Seven quantum particles joined as a network of 12 bonds: bounds from springs

Seven distinguishable particles of mass 1 move in the two-dimensional continuum at zero total momentum. They are bonded along 12, 14, 15, 23, 25, 34, 36, 37, 46, 47, 56, 57, and H = Σpᵢ²/2mᵢ + Σ_bonds v(r), with ħ = 1. Bound the ground-state energy E for v = −1/r and v = r^(3/2).

Bounds are rounded outwards (lower ones down, upper ones up), and the constants in their formulas in the safe direction. Percentages come from the printed numbers.

If the kinetic energy is at least Σap², with each p conjugate to its bond, then E is at least the sum of the lowest levels e(a) of ap² + v. The naive split divides each particle's 1/2m equally among its bonds. Any springs kr²/2 on the bonds give a split that wastes nothing: if their ground state has ⟨r²⟩ = D on a bond, then a = kD²/2 and p = Σₗ⟨rₗ·r⟩pₗ/⟨r²⟩ (optimized Hall–Post). In the tables D, a and e are rounded down in turn, and sums count each bond of a row. For k = 1 the normal modes' z = ω² solve (z − 3)(z² − 9z + 19)(z³ − 12z² + 44z − 49) = 0, and are 2.14, 3, 3.38, 3.75, 5.62, 6.11, so Σω = ΣD ≈ 11.81.
bonds | naive a | D | a
12 | 1/6 + 1/6 = 1/3 | 1.020171 | 0.520374
14, 23 | 1/6 + 1/8 = 7/24 | 1.012053 | 0.512125
15, 25 | 1/6 + 1/8 = 7/24 | 0.976452 | 0.476729
34 | 1/8 + 1/8 = 1/4 | 0.911165 | 0.415110
36, 37, 46, 47 | 1/8 + 1/6 = 7/24 | 0.975153 | 0.475461
56, 57 | 1/8 + 1/6 = 7/24 | 1.001602 | 0.501603

For v = −1/r, scaling gives e(a) = −1/a. The best springs obey k ∝ 1/D^(3/2), solved by iteration (0.06 s) and rounded.
bond | naive e | e at k = 1 | tuned k | D | a | e
12 | −3.000 | −1.9217 | 0.75 | 1.1561 | 0.5012 | −1.9953
14 (×2) | −3.429 | −1.9527 | 0.78 | 1.1274 | 0.4957 | −2.0174
15 (×2) | −3.429 | −2.0977 | 0.82 | 1.0883 | 0.4856 | −2.0594
34 | −4.000 | −2.4091 | 1 | 0.9554 | 0.4563 | −2.1916
36 (×4) | −3.429 | −2.1033 | 0.87 | 1.0475 | 0.4773 | −2.0952
56 (×2) | −3.429 | −1.9937 | 0.8 | 1.1073 | 0.4904 | −2.0392
Summing over bonds gives E ≥ −41.290 (naive), −24.8322 (k = 1) and −24.7997 (tuned k). Parabolas α + 1.32 kr²/2 that touch v lie above it, so envelope theory gives Σα + Σω ≤ −18.588 + 10.784 × √1.32, and E ≤ −6.198. A Gaussian with variances sD has ⟨H⟩ ≤ 2.6960/s − 14.491/√s, so E ≤ −19.472 at s = 0.138. Write it as exp(−ρ²/4s). Any function of this hyperradius ρ sees at most −0.89867∇² − 46.982/ρ in 12 dimensions, the operator that reproduces those terms, so E ≤ −20.299.
Thus −24.7997 ≤ E ≤ −20.299. Relative to the best upper bound, the three splits fall short by 103%, 22% and 22%, and the envelope misses by 69%. Tuning the springs closes under 1% of the gap left at k = 1.

For v = r^(3/2), scaling gives e(a) ≥ 1.88446 a^(3/7). The best springs obey k ∝ 1/D^(1/4), solved by iteration (0.07 s) and rounded.
bond | naive e | e at k = 1 | tuned k | D | a | e
12 | 1.176 | 1.424321 | 0.97 | 1.034138 | 0.518679 | 1.422330
14 (×2) | 1.111 | 1.414600 | 0.97 | 1.025095 | 0.509647 | 1.411662
15 (×2) | 1.111 | 1.371839 | 0.98 | 0.987627 | 0.477949 | 1.373343
34 | 1.040 | 1.292833 | 1 | 0.917241 | 0.420665 | 1.300219
36 (×4) | 1.111 | 1.370274 | 0.98 | 0.984412 | 0.474842 | 1.369509
56 (×2) | 1.111 | 1.402070 | 0.98 | 1.012015 | 0.501845 | 1.402360
Summing over bonds gives E ≥ 13.326 (naive), 16.575268 (k = 1) and 16.575315 (tuned k). Parabolas α + 1.63 kr²/2 that touch v lie above it, so envelope theory gives Σα + Σω ≤ 2.492 + 11.688 × √1.63, and E ≤ 17.415. A Gaussian with variances sD has ⟨H⟩ ≤ 2.92181/s + 18.4752 s^(3/4), so E ≤ 16.593 at s = 0.411. Functions of its hyperradius see at most −0.973937∇² + 2.90998 ρ^(3/2) in 12 dimensions, so E ≤ 16.589.
Thus 16.575315 ≤ E ≤ 16.589. Relative to the best upper bound, the three splits fall short by 20%, 0.083% and 0.082%, and the envelope misses by 5.0%. Tuning the springs closes under 1% of the gap left at k = 1.